Bose–Hubbard model on the triangular lattice at filling 3/4

Each site of the infinite triangular lattice holds any number of bosons, n = b†b. A site has 6 neighbours.
H = −Σ_⟨ij⟩ K_ij + Σ u_i, with K_ij = b_i†b_j + h.c. and u = 10n(n − 1).
Bound e, the lowest energy per site at mean density ⟨n⟩ = 3/4.

Bounds and percentage ranges are rounded outwards (lower ends down, upper ends up). Gaps and other percentages come from the printed numbers.

Anderson's bound writes H as a sum of overlapping cluster Hamiltonians h, each at least its lowest level. A chemical potential handles the density: replacing u by v = u − 0.38n shifts e by −0.285. Each h conserves N = Σ n, so small N can be diagonalized (levels at or near the minimum are rounded down, to certified floors). For the tail of large N, h is bounded by a sum of one-site floors, since ±K_ij ≤ n_i + n_j.
A bond has h = −K₁₂ + (1/6)(v₁ + v₂). On |1, 1⟩, |2, 0⟩ (symmetrized) it is [−19/150, −2; −2, 481/150]. For N = 0…2 the lowest levels are 0, −1.0634, −1.0635. For whole n the floor is (5/3)n² − 2.73n ≥ 2n − 919/300 on each end, so h ≥ 2N − 919/150, which is at least −0.1267 from N = 3 on. So e ≥ 0.285 + 3 × (−1.0635) ≥ −2.906.

For the star of bonds around a site, let h be 0.54u − 0.82n at the centre, plus the mean of 0.46u − 0.69n − 3K over its 6 neighbours. For N = 0…8 the lowest levels are 0, −1.742, −2.452, −2.941, −3.268, −3.4407, −3.4404, −3.201, −2.539, and none is below −1.607 from there to N = 11. For whole n the floor is 5.4n² − 9.22n ≥ n − 4.82 on the centre and (23/30)n² − (829/600)n ≥ n − 509/300 on each of 6 tips, so h ≥ N − 15, which is at least −3 from N = 12 on. The stars add up to H with u replaced by u − 1.51n, so e ≥ 1.1325 − 3.4407 ≥ −2.309.

Trial states bound e from above. The best Gutzwiller product of one-site states that was found has probabilities P(0), P(1), … ≈ 0.300, 0.651, 0.048, 0.001, <0.001, … with |⟨b⟩| = 0.70. From its unrounded amplitudes, on-site energy 1.011 and hopping −2.966 give e ≤ −1.955. Products of clusters of 2 sites, holding 1/6 of the bonds, give −1.972. Those of 3 sites, holding 1/3 of the bonds, give −1.992. Those of 4 sites, holding 5/12 of the bonds, give −2.003.

In the table, a cluster's bonds first have equal weights within a class, each with its share of its ends. Then each u, n and bond gets its own weight. The chemical potential is optimized for every entry. Sectors up to the listed N are certified one by one, on symmetric states, which hold the lowest level by Perron–Frobenius. A double star is a bond and every bond that touches it. A star's rim is the bonds among its tips. Gaps from the reweighted bounds to −2.003 are relative to T = 2.99, the size of the hopping energy in the cluster product.
clusters | sites | N ≤ | states in the largest sector | e ≥ (equal) | e ≥ (reweighted) | gap | seconds
bonds | 2 | 24 | 13 | −2.906 | −2.906 | 30% | 0.06
triangles | 3 | 6 | 7 | −2.672 | −2.672 | 22% | 0.03
two triangles on one bond | 4 | 7 | 40 | −2.609 | −2.600 | 20% | 0.1
stars | 7 | 11 | 169 | −2.312 | −2.309 | 10% | 0.2
stars with their rims | 7 | 11 | 1164 | −2.336 | −2.305 | 10% | 0.4
double stars | 10 | 18 | 106029 | −2.258 | −2.243 | 8.0% | 80

Once averaged over the lattice's symmetries, a state has the same ⟨n⟩, ⟨u⟩ and ⟨K⟩ throughout each class, and reweighting exploits that. The optimum of the equally weighted double stars has these uncertified averages:
part | averages | its best share of the class's u or K
α: 2 sites of degree 6 | ⟨n⟩ = 0.74, ⟨u⟩ = 0.919 | 0.62
β: 6 sites of degree 1 | ⟨n⟩ = 0.77, ⟨u⟩ = 0.853 | 0.23
γ: 2 sites of degree 2 | ⟨n⟩ = 0.75, ⟨u⟩ = 0.873 | 0.15
1 bond α–α | ⟨K⟩ = 0.98 | 0.18
6 bonds α–β | ⟨K⟩ = 1.06 | 0.50
4 bonds α–γ | ⟨K⟩ = 1.05 | 0.32
After reweighting, ⟨u⟩ = 0.898 on sites and ⟨K⟩ = 1.05 on bonds. Leaving the weights of n, of u or of the bonds unoptimized gives −2.248, −2.252 or −2.255. With all weights free, also making equivalent sites agree on every P(n) up to n = 4 adds nothing visible. At the reweighted optimum (−2.243) the 10-site cluster has N = 7 and 8 with weights 0.50 and 0.50, and P(n) ≈ 0.294, 0.662, 0.043, 0.001, <0.001, … on a site of degree 6, against 0.298, 0.654, 0.047, 0.001, <0.001, … in the cluster product. Thus −2.243 ≤ e ≤ −2.003, and the Gutzwiller bound is too high by 1.6% to 9.7% of T.

With the hopping scaled by s, using reweighted stars with their rims:
s | e ≥ | Gutzwiller e ≤ | its largest |⟨b⟩|
1/4 | −0.390 | −0.317 | 0.49
1/2 | −0.909 | −0.730 | 0.56
3/4 | −1.552 | −1.274 | 0.64
5/4 | −3.146 | −2.745 | 0.75
3/2 | −4.051 | −3.611 | 0.77
2 | −5.983 | −5.484 | 0.80
As e is concave in s, the true hopping energy at s = 1 is at least (−5.983 + 2.003)/1 = −3.98 and at most (−2.003 + 0.909)/0.5 = −2.188.